Stretching zero-point energy of dimethylarsine

Consider the 9 bonds of dimethylarsine (SMILES C[AsH]C), leaving out all other motion: 1 and 2 are C–As (1.990 Å, a = 1.49 Å⁻¹); 3 and 4 are C–H (1.100 Å, a = 1.95 Å⁻¹); 5 and 6 are C–H (1.101 Å, a = 1.93 Å⁻¹); 7 and 8 are C–H (1.100 Å, a = 1.93 Å⁻¹); 9 is As–H (1.535 Å, a = 1.56 Å⁻¹). With Δrᵢ a bond's extension and aᵢ its Morse parameter, let xᵢ = aᵢΔrᵢ ∈ ℝ, pᵢ = −i∂/∂xᵢ and yᵢ = 1 − exp(−xᵢ). Wilson's kinetic matrix and B3LYP/def2-SVP force constants, rounded and without couplings under 0.4%, give symmetric matrices g and f. In cm⁻¹, H = p·gp + y·fy, with

p·gp = 3.62(p₁² + p₂²) + 68.9(p₃² + p₄²) + 67.5(p₅² + p₆² + p₇² + p₈²) + 41.3p₉² − 0.14p₁p₂ − 3.1(p₁p₃ + p₂p₄) − 2.6(p₁p₅ + p₁p₇ + p₂p₆ + p₂p₈) − 3.5(p₃p₅ + p₃p₇ + p₄p₆ + p₄p₈) − 3.3(p₅p₇ + p₆p₈),
y·fy = 27700(y₁² + y₂²) + 35400(y₃² + y₄²) + 36000(y₅² + y₆²) + 36100(y₇² + y₈²) + 28000y₉² + 430y₁y₂ + 260(y₁y₃ + y₂y₄) + 350(y₁y₄ + y₂y₃) + 470(y₁y₅ + y₂y₆) + 450(y₁y₇ + y₂y₈) + 280(y₁y₉ + y₂y₉) − 290(y₅y₉ + y₆y₉).

Bound its lowest eigenvalue E. All claims are about this model, not about experiment.

Bounds, including any figure marked "at least", are rounded outwards (lower ones down, upper ones up); within lower bounds, ε and d·η/2 are rounded up, and the bonds' energies down. The percentages below come from the printed numbers.

Uncoupled, each bond would be a Morse oscillator with energy √(gᵢᵢfᵢᵢ) − gᵢᵢ/4, in all 2·315.756 + 2·1544.524 + 2·1541.971 + 2·1544.134 + 1065.035 = 10957.805. Since |2gᵢⱼpᵢpⱼ| ≤ ε(gᵢᵢpᵢ² + gⱼⱼpⱼ²) for ε = |gᵢⱼ|/√(gᵢᵢgⱼⱼ), and likewise for f, paying for the cross terms leaves the shares (0.713, 0.713, 0.849, 0.849, 0.865, 0.865, 0.865, 0.865, 1) of the gᵢᵢ and (0.959, 0.959, 0.989, 0.989, 0.987, 0.987, 0.992, 0.992, 0.978) of the fᵢᵢ. So E ≥ 2·261.2 + 2·1416.45 + 2·1425.75 + 2·1431.4 + 1053.14 = 10122.74, and with one quantum in bond 1 the next level is at least 10641.27.

Completing a square with any vector field F(x) gives p·gp ≥ div F − F·g⁻¹F. Take F = N(y − η) for a matrix N with diagonal d, so that div F = Σdᵢ(1 − yᵢ), and put η = f⁻¹d/2. What remains is a quadratic form, and

E ≥ tr N − d·η/2 whenever f − Nᵀg⁻¹N ⪰ 0.

For N = diag(230, 230, 1481.4, 1481.4, 1482.2, 1482.2, 1487.2, 1487.2, 1072) that matrix has the pivots 12700, 12700, 2800, 2800, 2180, 2180, 94.4, 91.0, 3.35, and E ≥ 10433.6 − 103.31. The choice N = √(gf) makes the matrix vanish. Its trace is half the sum of the harmonic frequencies 621.5, 628.9, 2150.6, 3041.5, 3042.1, 3157.5, 3157.5, 3163.0, 3163.1, which before their rounding is at least 11062.863. It has d = (313.55, 313.55, 1561.24, 1561.24, 1558.40, 1558.40, 1560.57, 1560.57, 1075.35) and η = (0.00492, 0.00492, 0.0220, 0.0220, 0.0217, 0.0217, 0.0216, 0.0216, 0.0194), whose unrounded values give d·η/2 ≤ 113.810.

From above, take the product of exp(−bᵢ(1 − mᵢ)xᵢ + bᵢyᵢ), with b = (87.48, 87.48, 22.67, 22.67, 23.09, 23.09, 23.13, 23.13, 26.04) and means ⟨y⟩ = m = (0.00498, 0.00498, 0.022, 0.022, 0.0217, 0.0217, 0.0216, 0.0216, 0.0194). Its energy is 5422.30 (kinetic) + 5421.77 (variances) + 113.92 (m·fm). Ritz's method multiplies it by polynomials in y. Each distance below is to the best opposite bound, 10949.053 or 10949.085, relative to the anharmonic correction 113.810.

method | bound | distance | time
N diagonal | ≥ 10330.29 | 544% | 30 ms
N on bonds that meet (39 entries) | ≥ 10930.6 | 16% | 90 ms
N full (81 entries) | ≥ 10949.053 | 0.028% | 60 ms
degree 0 (1 function) | ≤ 10958.0 | 7.9% | 50 ms
degree 2 (55 functions) | ≤ 10949.27 | 0.19% | 60 ms
degree 4 (715 functions) | ≤ 10949.087 | 0.030% | 100 ms
degree 6 (5005 functions) | ≤ 10949.085 | 0.028% | 500 ms

Temple's inequality cannot start, since 10641.27 is 308 below the trial energy. So 10949.053 ≤ E ≤ 10949.085 for dimethylarsine, and the uncoupled value is too high by at least 8.7.

Forcing some entries of N to zero, and maximizing its trace again, shows what the 5 kinds of pair with the largest |NᵢⱼNⱼᵢ| are worth; the loss is the fall in the lower bound. Couplings are relative to the geometric mean of the diagonal, and the correlation of the y's is the Ritz state's.

pairs | bonds | in g | in f | correlation | loss
(1,3) (2,4) | C–As, C–H | −0.098 | 0.004 | −0.039 | 130
(3,7) (4,8) | C–H, C–H | −0.026 | 0 | −0.013 | 79
(3,5) (4,6) | C–H, C–H | −0.026 | 0 | −0.013 | 79
(5,7) (6,8) | C–H, C–H | −0.024 | 0 | −0.012 | 75
(1,7) (2,8) | C–As, C–H | −0.083 | 0.007 | −0.035 | 110

For other masses, recalculate the full N, and the Ritz value at degree 6 with b and m adapted to the new g. A deuteron on bond 3 makes g₃₃ = 37.12 and 10540.174 ≤ E ≤ 10540.209. A deuteron on bond 5 makes g₅₅ = 36.37 and 10541.167 ≤ E ≤ 10541.201. A deuteron on bond 7 makes g₇₇ = 36.37 and 10540.560 ≤ E ≤ 10540.595. A deuteron on bond 9 makes g₉₉ = 20.96 and 10644.916 ≤ E ≤ 10644.948. In this model deuterium therefore prefers bond 3 (C–H), by at least 0.35 cm⁻¹.

Gaps and ratios use the printed bounds unless stated. Intermediate decimals and uncertified values are each rounded from full precision. The final lower bound is that of the full N, kept to eight decimals.